8 + 8 unequal charges on the sphere S² with the Coulomb repulsion 1/r

16 classical particles lie on the unit sphere in ℝ³: 8 of kind A with charge q = 1 and 8 of kind B with charge q = 3. A pair at chord distance r has the energy qq′ times 1/r. Enclose the lowest total energy E₀.

Bounds are rounded outwards (lower ones down, upper ones up). Unless stated otherwise, gaps come from the printed bounds.

With t = x·y = 1 − r²/2, two unit charges have f(t) = 1/(2 − 2t)^(1/2). The zonal polynomials of S² are P₁ = t, P₂ = (3t² − 1)/2, P₃ = (5t³ − 3t)/2, P₄ = (35t⁴ − 30t² + 3)/8, … By the addition theorem, Σ_ij z_i z_j P_k(t_ij) ≥ 0 for any weights z.

First take z = q. Then any h = Σ c_k P_k ≤ f with c₁, c₂, … ≥ 0 gives E₀ ≥ [1024c₀ − 80h(1)]/2, as Σq = 32 and Σq² = 80. That is the Delsarte–Yudin problem for M = 64/5 ≈ 12.8 equal particles. If their low multipoles vanished, a particle's partners would have Σ t^j = M⟨t^j⟩ − 1, with the uniform average ⟨t^j⟩, that is −1, 3.2667, −1, 1.56, −1, 0.8286, … The best h of degree m touches f at the nodes t of their Gauss or Radau rule, with weights w, and proves 40 Σ w f. The table uses the unrounded t and w.
m | t (w) | f(t) | lower bound
1 | −0.085 (11.8) | 0.6789 | 320.4
2 | −1 (2.87), 0.210 (8.93) | 0.5000, 0.7955 | 341.5
3 | −0.634 (5.57), 0.406 (6.23) | 0.5532, 0.9178 | 351.94
4 | −1 (1.13), −0.424 (5.48), 0.471 (5.2) | 0.5000, 0.5925, 0.9725 | 354.49
5 | −0.911 (1.75), −0.360 (5.05), 0.482 (5) | 0.5115, 0.6064, 0.9821 | 354.77

A single h touches f at the same t for all pairs, whatever their charges. Instead give pairs of the kinds a and b their own h_ab = c_ab + Σ G_k[a, b] P_k ≤ f. If the matrices G_k are positive semidefinite, each multipole term T_k = ½ Σ_ij q_i q_j G_k[a_i, a_j] P_k(t_ij) is nonnegative, and E is a constant plus Σ_pairs qq′(f − h_ab) + Σ T_k. A certificate of degree 4, checked in interval arithmetic, is
h_AA = 0.85249 + 0.624 P₁ + 0.4101 P₂ + 0.2513 P₃ + 0.1127 P₄
h_AB = 0.84339 + 0.5631 P₁ + 0.328 P₂ + 0.1599 P₃ + 0.0516 P₄
h_BB = 0.82559 + 0.5082 P₁ + 0.2624 P₂ + 0.1035 P₃ + 0.0237 P₄
The G_k pass an exact positivity test, with determinants 3.5×10⁻⁵, 2.6×10⁻⁵, 0.00044, 8.4×10⁻⁶. The constant is qq′c_ab for each pair, less ½q² Σ_k G_k[a, a] for each particle:
E₀ ≥ 28 × 0.85249 + 192 × 0.84339 + 252 × 0.82559 − 4 × 1.3981 − 36 × 0.8978 = 355.93608.

Semidefinite programs give the best certificates. The middle columns are the dual optimum's nearest shell with at least 0.05 partners, as t (partners), and are uncertified.
degree | A around A | A around B | B around B | lower bound | seconds
1 | 0.015 (7) | −0.051 (8) | −0.122 (7) | 320.6 | 0.08
2 | 0.352 (6.09) | 0.258 (5.71) | 0.153 (5.46) | 341.9 | 0.1
4 | 0.692 (3.54) | 0.544 (2.99) | 0.366 (3.63) | 356.00 | 0.2
5 | 0.758 (2.12) | 0.577 (3.04) | 0.36 (3.48) | 356.990 | 0.3
6 | 0.765 (1.67) | 0.587 (3.17) | 0.355 (3.38) | 357.124 | 0.3
10 | 0.752 (0.82) | 0.598 (3.56) | 0.388 (2.54) | 357.380 | 0.5
18 | 0.751 (0.82) | 0.598 (3.56) | 0.388 (2.54) | 357.380 | 1.0

The best of 800 numerical descents (point group Cs) has its nearest pairs in these ranges (up to four in a row).
pairs | t (partners) | energy of all such pairs
A around A | 0.8 to 0.79 (1), 0.66 (0.5), 0.56 (0.25), 0.12 to 0.06 (1.75) | 23.1722
A around B | 0.65 to 0.54 (2.88), 0.35 (0.13), 0.25 (0.25), 0.05 to 0.01 (0.75) | 153.3145
B around B | 0.43 to 0.32 (3), −0.2 to −0.35 (2), −0.48 (0.25), −0.57 to −0.61 (0.75) | 181.1110
So 357.380 ≤ E₀ ≤ 357.598. Relative to the correlation energy (the 114.4 saved over random positions), the gap is 2.5% with a single h of degree 5, and with matrices 32% at degree 1, 14% at 2, 1.4% at 4, 0.53% at 5, 0.41% at 6, 0.19% at 10 and 0.19% at 18.

From unrounded values, the last gap comes from f − h on AB pairs (25%), f − h on AA pairs (15%), T₂ (10%), f − h on BB pairs (9%) and other terms, each no larger (41% in all). In the degree-18 certificate, the top eigenvectors of G₁, G₂, …, times the charges, weight a B 2.61, 2.23, 1.75, 1.19, 0.55, −0.19, −1 times as much as an A, against the charge ratio 3.